Is there a complete gap above band 3 of a hexagonal lattice with plane group p3?

An atom in the infinite continuum has H = −∇² + V with

V = 4 [cos(2x − y) + cos(x − 2y) + cos(x + y)] + 2.5 [sin(3x − y) − sin(2x − 3y) − sin(x + 2y)].

The coordinates are the phases bᵢ·r of the cell's reciprocal basis, so ∇² = ∂x² + ∂x∂y + ∂y², with energies in units of ħ²b₁²/2m. Reciprocal vectors G = (h, j) have integer entries, and |G|² = h² + hj + j². Bound Δ = min E₄(k) − max E₃(k), over the whole Brillouin zone of the primitive cell.

Bounds are rounded outwards (lower ones down, upper ones up), and squared distances are rounded up. Percentages and bounds on Δ come from the printed numbers, unless marked “before rounding” or “by slope”.

Term by term V ≥ −(4×3 + 2.5×3) = −19.5, and subdividing the cell proves V ≥ v = −9.83. Treated as separate oscillators (uncertified), the wells give Δ ≈ 0.050.

well at (in units of π) | per primitive cell | V | curvatures κ | quanta √(2κ) | lowest level
(0.11, 1.24) | 3 | −9.82 | 23.8, 27.9 | 6.90, 7.47 | −2.64
(0.55, 0.09) | 3 | −9.72 | 15.1, 36.6 | 5.50, 8.56 | −2.69
(4/3, 2/3) | 1 | 5.50 | 4.73, 4.73 | 3.08, 3.08 | 8.58

Symmetry and time reversal leave 1/6 of the zone, a triangle with corners Γ = (0, 0), K′ = (2/3, −1/3) and K = (1/3, 1/3), where |k|² ≤ 1/3. Plane waves up to a cutoff give upper bounds. On the rest H(k) ≥ d(G) = (|G| − |k|max)² − 9.83. If every d exceeds −3.4, subtracting Σ V|G⟩⟨G|V/(d + 3.4) over them (Schur) gives a lower matrix, whose levels below −3.4 are lower bounds at every k. Where a coarse search puts the edges, the two matrices give:

G² up to | waves | least d | E₃ at Γ | E₄ at Γ
3 | 13 | (√4 − 0.577)² − 9.83 ≈ −7.8 | ≤ −1.600, no lower bound | ≤ −1.249, no lower bound
4 | 19 | (√7 − 0.577)² − 9.83 ≈ −5.6 | ≤ −2.550, no lower bound | ≤ −2.363, no lower bound
13 | 55 | (√16 − 0.577)² − 9.83 ≈ 1.9 | [−3.938, −3.614] | [−3.860, −3.458]
27 | 97 | (√28 − 0.577)² − 9.83 ≈ 12.4 | [−3.727, −3.689] | [−3.605, −3.588]
49 | 187 | (√52 − 0.577)² − 9.83 ≈ 34.2 | [−3.70892, −3.70873] | [−3.59757, −3.59732]
81 | 301 | (√84 − 0.577)² − 9.83 ≈ 63.9 | [−3.708859, −3.708857] | [−3.597492, −3.597490]

With 301 waves, the symmetry points and corners show that Δ ≤ −3.597 + 3.709 = 0.112:

k | levels for V = 0 | lower bands, roughly | E₃ | E₄
Γ | 0, 1 (×6) | −3.99, −3.71 | [−3.709, −3.708] | [−3.598, −3.597]
M = (1/2, 0) | 1/4 (×2), 3/4 (×2) | −3.90, −3.88 | [−3.782, −3.781] | [−3.523, −3.522]
K′ | 1/3 (×3), 4/3 (×3) | −3.87, −3.86 | [−3.848, −3.847] | [−3.469, −3.468]

In between, use that H(k) − |k|² is affine in k. Cut the domain into six cells and freeze the three lowest states of each centre. Their top Ritz value is at least E₃ and convex in k, so the corners prove E₃ ≤ −3.674:

corners | top Ritz value there
Γ, (1/6, −1/12), (1/6, 1/6) | −3.674, −3.709, −3.733
(1/6, −1/12), (1/3, −1/6), (1/6, 1/6) | −3.719, −3.747, −3.712
(1/6, 1/6), (1/3, −1/6), (1/3, 1/12) | −3.747, −3.713, −3.772
(1/6, 1/6), (1/3, 1/12), K | −3.763, −3.766, −3.822
(1/3, −1/6), (1/2, 0), K | −3.678, −3.772, −3.751
(1/3, −1/6), K′, (1/2, 0) | −3.751, −3.821, −3.736

For E₄, cut the domain afresh, and in each cell add to the lower matrix a large multiple of the projector on the centre's three lowest states. That has rank three, so the least eigenvalue μ is still at most E₄. For any point c, μ − |k − c|² is concave in k, so its least value at the corners bounds the whole cell. With rounded entries this gives E₄ ≥ −3.616:

corners | μ there | c | squared distance to c | least difference
Γ, (1/6, −1/12), (1/12, 1/12) | −3.608, −3.583, −3.583 | Γ | 0, 0.021, 0.021 | −3.608
(1/12, 1/12), (1/6, −1/12), (1/6, 1/6) | −3.576, −3.594, −3.541 | (0.17, −0.06) | 0.016, 0.001, 0.051 | −3.595
(1/6, −1/12), (1/3, −1/6), (1/6, 1/6) | −3.580, −3.546, −3.564 | (0.17, 0.01) | 0.010, 0.030, 0.025 | −3.590
(1/6, 1/6), (1/3, −1/6), K | −3.534, −3.593, −3.489 | (0.33, −0.02) | 0.032, 0.022, 0.127 | −3.616
(1/3, −1/6), (1/2, 0), K | −3.572, −3.527, −3.502 | (0.33, 0.01) | 0.031, 0.028, 0.106 | −3.608
(1/3, −1/6), K′, (1/2, 0) | −3.536, −3.477, −3.545 | (0.43, −0.07) | 0.029, 0.064, 0.015 | −3.565

Conversely, E₃ ≥ −3.708859 at Γ and E₄ ≤ −3.597490 there too, so Δ ≤ 0.111369. The slack is the distance to that, as a share of its size. Now bisect the worst cell repeatedly, each half keeping its parent's bound if that is better. Here the corner values and distances aren't rounded. For comparison, the last column uses only that √(E + 9.83) has slope at most 1 in k, with at least as many cells.

cells | max E₃ ≤ | min E₄ ≥ | Δ ≥ | slack | time | Δ ≥, by slope
1 + 1 | −3.563 | −3.690 | −0.127 | 214% | 0.2 s | −3.080
6 + 6 | −3.674 | −3.614 | 0.060 | 46% | 1.9 s | −1.503
24 + 24 | −3.708841 | −3.597492 | 0.111349 | 0.018% | 7.7 s | −0.706

So 0.111349 ≤ Δ ≤ 0.111369, and the gap is complete. Before rounding, the cutoff's uncertainty in the two levels behind the upper bound makes up 9.2% of this interval. Discarding the cells whose bounds rule them out puts the maximum within 0.0091 of Γ and the minimum within 0.0091 of Γ, up to symmetry. The oscillator estimate is about 0.45 times the gap.

The same proof at other depths gives:

V scaled by | max E₃ | min E₄ | Δ
0.25 | [0.235, 0.236] | [0.271, 0.272] | [0.035, 0.037]
0.5 | [−0.890, −0.889] | [−0.806, −0.805] | [0.083, 0.085]
0.75 | [−2.228, −2.227] | [−2.120, −2.119] | [0.107, 0.109]
1 | [−3.708859, −3.708841] | [−3.597492, −3.597490] | [0.111349, 0.111369]